Which excitation classes a density-matrix bound needs: borylcyclobutadiene (C₄H₅B) with its C1–C4–B–H4 dihedral at 140°, (4e, 5o)

The model geometry is planar Cs, with these bond lengths in Å: C1–C2 1.33; C1–C4 1.58; C2–C3 1.52; C3–C4 1.35; B–C4 1.51; C1–H1 1.07; C2–H2 1.07; C3–H3 1.07; B–H4 1.17; B–H5 1.17. Angles: C4–C1–C2 90°, B–C4–C1 137°, H1–C1–C2 136°, H2–C2–C1 136°, H3–C3–C2 133°, H4–B–C4 119°, H5–B–C4 121°. Dihedral: H4–B–C4–C1 180°. From there the two halves turn rigidly about B–C4, until the dihedral C1–C4–B–H4 is 140°. H is the Coulomb Hamiltonian of 4 electrons in the 5 natural orbitals of a singlet CASSCF/6-31G solution, with 15 inner orbitals kept full. This finite model is defined by its integrals in double precision, and its lower bounds say nothing about the continuum.

Orbitals (main atomic weights; outer means beyond the valence shells):
1: π(C–C); C2 2p 28%, C1 2p 26%, C3 2p 24%
2: mixed; C1/C3 2p 46%, C4 2p 26%
3: mixed; C3 2p 28%, C1 2p 25%, C4 2p 23%
4: π*(C–C); C1/C3 2p 50%, C2 2p 29%
5: partly outer

The determinant Φ with occupations |22000⟩ lies at −178.8223 hartree. E is H's lowest singlet eigenvalue, in millihartree (mEh) from there, and −E will be called the correlation energy. If operators are sorted by whether each index is filled or empty in Φ, which classes tighten the lower bound?

Energy bounds are rounded outwards (lower ones down, upper ones up). The gaps and percentages that follow come from the printed numbers.

⟨H⟩ is linear in the one- and two-electron density matrices (the moments), so its minimum under conditions that every state obeys is a lower bound, here certified in interval arithmetic. The minimizing moments are called the optimum. With annihilators a, occupations n = a†a and their total N, ⟨B†B⟩ ≥ 0 for any linear combination B of monomials aa (D), a†a† (Q) or a†a (G). For aaa (T1) or a†aa (T2), the three-electron terms cancel in ⟨B†B + BB†⟩ ≥ 0. The moments are spin-invariant, and obey the sum rules ⟨X(N − 4)⟩ = ⟨XS_z⟩ = 0 for X = 1 or a†a.

Full CI (50 singlet functions) gives a state Ψ with the leading weights |22000⟩ 0.860, |20200⟩ 0.061, |11110⟩ 0.052, |02200⟩ 0.0095, |20020⟩ 0.0090, |02020⟩ 0.0046 and occupations 1.913, 1.801, 0.199, 0.086, 0.002. Ψ proves E ≤ −74.8241 and is numerically exact, so a lower bound's gap to that is its own slack. DQG gives E ≥ −75.912 in 0.07 s, a gap of 1.0879 mEh, or 1.5% of the correlation energy.

Write o for an annihilator on the filled orbitals 1 and 2, and v for one on the empty 3, 4 and 5. The column Φ has ⟨B†B⟩, or ⟨B†B + BB†⟩, in Φ for a monomial B on distinct spin orbitals. Moments are uncertified. Barring one class of monomials from the B of DQG gives:
class | monomials | Φ | E ≥ without it | factor on the gap
oo (D) | C(4,2) = 6 | 1 | −78.75 | ×3.61
ov (D) | 4×6 = 24 | 0 | −76.87 | ×1.88
vv (D) | C(6,2) = 15 | 0 | −79.26 | ×4.08
o†o† (Q) | C(4,2) = 6 | 0 | −75.999 | ×1.08
o†v† (Q) | 4×6 = 24 | 0 | −75.926 | ×1.01
v†v† (Q) | C(6,2) = 15 | 1 | −75.999 | ×1.08
o†o (G) | 4×4 = 16 | 0 | −78.76 | ×3.62
o†v (G) | 4×6 = 24 | 0 | −129.5 | ×50.3
v†o (G) | 6×4 = 24 | 1 | −128.6 | ×49.4
v†v (G) | 6×6 = 36 | 0 | −78.83 | ×3.68

Without vv, the optimum violates D, for example on orbitals 2, 3 [mixed] and 5 [partly outer]. Take B₁ = a₂↓a₂↑, B₂ = a₃↓a₃↑ and B₃ = a₅↓a₅↑.
rounded mean of | Ψ | optimum
B₁†B₁ = n₂↑n₂↓ | 0.874 | 0.863
B₂†B₂ = n₃↑n₃↓ | 0.073 | 0.082
B₃†B₃ = n₅↑n₅↓ | 0.001 | 0.004
B₁†B₂ = a†₂↑a†₂↓a₃↓a₃↑ | −0.232 | −0.248
B₁†B₃ = a†₂↑a†₂↓a₅↓a₅↑ | −0.019 | −0.040
B₂†B₃ = a†₃↑a†₃↓a₅↓a₅↑ | 0.006 | −0.024
For B = B₁ + 3B₂ + 3B₃, the last column gives ⟨B†B⟩ = 0.863 + 9×0.082 + 9×0.004 − 6×0.248 − 6×0.040 − 18×0.024 = −0.523, against 0.142 in Ψ.

Without v†v†, the optimum violates Q, for example on orbitals 1 [π(C–C)], 3 [mixed] and 4 [π*(C–C)]. Take B₁ = a†₄↑a†₄↓, B₂ = a†₃↑a†₃↓ and B₃ = a†₁↑a†₁↓.
rounded mean of | Ψ | optimum
B₁†B₁ = (1−n₄↑)(1−n₄↓) = 1 − n₄↑ − n₄↓ + n₄↑n₄↓ | 0.9312 | 0.9330
B₂†B₂ = (1−n₃↑)(1−n₃↓) = 1 − n₃↑ − n₃↓ + n₃↑n₃↓ | 0.8745 | 0.8732
B₃†B₃ = (1−n₁↑)(1−n₁↓) = 1 − n₁↑ − n₁↓ + n₁↑n₁↓ | 0.0176 | 0.0145
B₁†B₂ = a₄↓a₄↑a†₃↑a†₃↓ = a†₃↑a†₃↓a₄↓a₄↑ | 0.0299 | 0.0325
B₁†B₃ = a₄↓a₄↑a†₁↑a†₁↓ = a†₁↑a†₁↓a₄↓a₄↑ | −0.0766 | −0.0885
B₂†B₃ = a₃↓a₃↑a†₁↑a†₁↓ = a†₁↑a†₁↓a₃↓a₃↑ | −0.0957 | −0.0936
For B = B₁ + B₂ + 9B₃, the last column gives ⟨B†B⟩ = 0.9330 + 0.8732 + 81×0.0145 + 2×0.0325 − 18×0.0885 − 18×0.0936 = −0.2321, against 0.1897 in Ψ.

Without o†v, the optimum violates G, for example on orbitals 1 [π(C–C)], 2, 3 [mixed] and 4 [π*(C–C)]. Take B₁ = a†₄↑a₂↑, B₂ = a†₁↑a₃↑ and B₃ = a†₁↓a₃↓.
rounded mean of | Ψ | optimum
B₁†B₁ = n₂↑(1−n₄↑) = n₂↑ − n₂↑n₄↑ | 0.887 | 0.907
B₂†B₂ = (1−n₁↑)n₃↑ = n₃↑ − n₁↑n₃↑ | 0.029 | 0.092
B₃†B₃ = (1−n₁↓)n₃↓ = n₃↓ − n₁↓n₃↓ | 0.029 | 0.092
B₁†B₂ = a†₂↑a₄↑a†₁↑a₃↑ = a†₁↑a†₂↑a₄↑a₃↑ | 0.030 | 0.288
B₁†B₃ = a†₂↑a₄↑a†₁↓a₃↓ = a†₁↓a†₂↑a₄↑a₃↓ | 0.124 | 0.286
B₂†B₃ = a†₃↑a₁↑a†₁↓a₃↓ = −a†₁↓a†₃↑a₃↓a₁↑ | 0.008 | 0.000
For B = B₁ − 2B₂ − 2B₃, the last column gives ⟨B†B⟩ = 0.907 + 4×0.092 + 4×0.092 − 4×0.288 − 4×0.286 + 8×0.000 = −0.653, against 0.567 in Ψ.

Now add one three-index class to DQG. An eigenvalue is the least value of a condition's mean square over B with coefficients of norm 1, here at the DQG optimum (– if above −10⁻⁵).
class | monomials | Φ | eigenvalue | E ≥ | gap closed
ooo (T1) | C(4,3) = 4 | 1 | – | −75.912 | 0%
oov (T1) | C(4,2)×6 = 36 | 0 | −0.0048 | −75.449 | 43%
ovv (T1) | 4×C(6,2) = 60 | 0 | −0.0049 | −75.451 | 42%
vvv (T1) | C(6,3) = 20 | 1 | – | −75.912 | 0%
o†oo (T2) | 4×C(4,2) = 24 | 0 | – | −75.912 | 0%
o†ov (T2) | 4×4×6 = 96 | 0 | −0.0072 | −75.298 | 56%
o†vv (T2) | 4×C(6,2) = 60 | 1 | – | −75.912 | 0%
v†oo (T2) | 6×C(4,2) = 36 | 1 | – | −75.912 | 0%
v†ov (T2) | 6×4×6 = 144 | 0 | −0.0072 | −75.285 | 58%
v†vv (T2) | 6×C(6,2) = 90 | 0 | −0.00004 | −75.911 | 0.1%

Within v†ov, the DQG optimum violates T2, for example on orbitals 1 [π(C–C)], 3 [mixed] and 4 [π*(C–C)]. Take B₁ = a†₄↓a₄↑a₁↑ and B₂ = a†₃↓a₃↑a₁↑ (braces are anticommutators).
rounded mean of | Ψ | DQG
{B₁†, B₁} = n₁↑n₄↑(1−n₄↓) + (1−n₁↑)(1−n₄↑)n₄↓ = n₄↓ + n₁↑n₄↑ − n₁↑n₄↓ − n₄↑n₄↓ | 0.0318 | 0.0330
{B₂†, B₂} = n₁↑n₃↑(1−n₃↓) + (1−n₁↑)(1−n₃↑)n₃↓ | 0.0184 | 0.0133
{B₁†, B₂} = [n₁↑ + (1−n₁↑)]a†₃↓a†₄↑a₄↓a₃↑ = a†₃↓a†₄↑a₄↓a₃↑ | −0.0242 | −0.0227
For B = 2B₁ + 3B₂, the last column gives ⟨B†B + BB†⟩ = 4×0.0330 + 9×0.0133 − 12×0.0227 = −0.0207, against 0.0024 in Ψ. Alone, this 2×2 block gives E ≥ −75.733, closing 16% of the gap.

Two classes in the same B also bring their cross terms. The best six of the 21 pairs within T1 or T2:
pair | their separate shares | E ≥ | gap closed
o†ov with v†ov | 56% and 58% | −75.166 | 69%
o†vv with v†ov | 0% and 58% | −75.167 | 68%
v†ov with v†vv | 58% and 0.1% | −75.182 | 67%
o†ov with v†vv | 56% and 0.1% | −75.250 | 61%
oov with ovv | 43% and 42% | −75.258 | 60%
o†ov with v†oo | 56% and 0% | −75.271 | 59%

Across o†ov and v†ov, the DQG optimum violates T2, for example on orbitals 1 [π(C–C)], 2 [mixed] and 5 [partly outer]. Take B₁ = a†₁↓a₅↑a₂↑, B₂ = a†₂↓a₅↑a₁↑ and B₃ = a†₅↓a₅↑a₁↑.
rounded mean of | Ψ | DQG
{B₁†, B₁} = (1−n₁↓)n₂↑n₅↑ + n₁↓(1−n₂↑)(1−n₅↑) = n₁↓ − n₁↓n₂↑ − n₁↓n₅↑ + n₂↑n₅↑ | 0.070941 | 0.073403
{B₂†, B₂} = n₁↑(1−n₂↓)n₅↑ + (1−n₁↑)n₂↓(1−n₅↑) | 0.015584 | 0.013871
{B₃†, B₃} = n₁↑n₅↑(1−n₅↓) + (1−n₁↑)(1−n₅↑)n₅↓ | 0.000024 | 0.000079
{B₁†, B₂} = −[n₅↑ + (1−n₅↑)]a†₂↑a†₂↓a₁↓a₁↑ = −a†₂↑a†₂↓a₁↓a₁↑ | −0.030521 | −0.029613
{B₁†, B₃} = −[n₅↑ + (1−n₅↑)]a†₂↑a†₅↓a₁↓a₁↑ = −a†₂↑a†₅↓a₁↓a₁↑ | 0.000676 | 0.001878
{B₂†, B₃} = −[n₁↑n₅↑ − (1−n₁↑)(1−n₅↑)]a†₅↓a₂↓ = (1 − n₁↑ − n₅↑)a†₅↓a₂↓ | −0.000222 | −0.000497
For B = 3B₁ + 5B₂ − 34B₃, the last column gives ⟨B†B + BB†⟩ = 9×0.073403 + 25×0.013871 + 1156×0.000079 − 30×0.029613 − 204×0.001878 + 340×0.000497 = −0.003796, against 0.077759 in Ψ. Alone, this 3×3 block gains next to nothing.

Across o†vv and v†ov, the DQG optimum violates T2, for example on orbitals 1 [π(C–C)], 2, 3 [mixed] and 4 [π*(C–C)]. Take B₁ = a†₁↓a₄↓a₃↑, B₂ = a†₄↓a₄↑a₂↓ and B₃ = a†₃↓a₃↑a₂↓, with {B₁†, B₂} = 0.
rounded mean of | Ψ | DQG
{B₁†, B₁} = (1−n₁↓)n₃↑n₄↓ + n₁↓(1−n₃↑)(1−n₄↓) = n₁↓ − n₁↓n₃↑ − n₁↓n₄↓ + n₃↑n₄↓ | 0.8819 | 0.8787
{B₂†, B₂} = n₂↓n₄↑(1−n₄↓) + (1−n₂↓)(1−n₄↑)n₄↓ | 0.0337 | 0.0349
{B₃†, B₃} = n₂↓n₃↑(1−n₃↓) + (1−n₂↓)(1−n₃↑)n₃↓ | 0.0202 | 0.0140
{B₁†, B₃} = [n₃↑ + (1−n₃↑)]a†₃↓a†₄↓a₂↓a₁↓ = a†₃↓a†₄↓a₂↓a₁↓ | 0.0298 | 0.0422
{B₂†, B₃} = [n₂↓ + (1−n₂↓)]a†₃↓a†₄↑a₄↓a₃↑ = a†₃↓a†₄↑a₄↓a₃↑ | −0.0242 | −0.0227
For B = B₁ − 8B₂ − 13B₃, the last column gives ⟨B†B + BB†⟩ = 0.8787 + 64×0.0349 + 169×0.0140 − 26×0.0422 − 208×0.0227 = −0.3405, against 0.6441 in Ψ. Alone, this 3×3 block gives E ≥ −75.830, closing 7.5% of the gap.

From the best pair, classes are added according to the eigenvalue that they expose at the last optimum.
added | eigenvalue | spin-adapted operators | E ≥ | gap over −E | DQG gap closed | seconds
o†ov, v†ov | −0.0074 | 90 | −75.166 | 0.46% | 69% | 0.2
o†vv | −0.0014 | 114 | −75.0180 | 0.26% | 82% | 0.2
o†oo | −0.00051 | 124 | −74.8840 | 0.080% | 94% | 0.3
v†vv | −0.00016 | 160 | −74.8368 | 0.017% | 99% | 0.4
v†oo, ooo, oov, ovv, vvv | not calculated | 225 | −74.8263 | 0.0029% | 99.8% | 0.5

With 40% of the operators, o†ov and v†ov bring 69% of what all of T1 and T2 bring.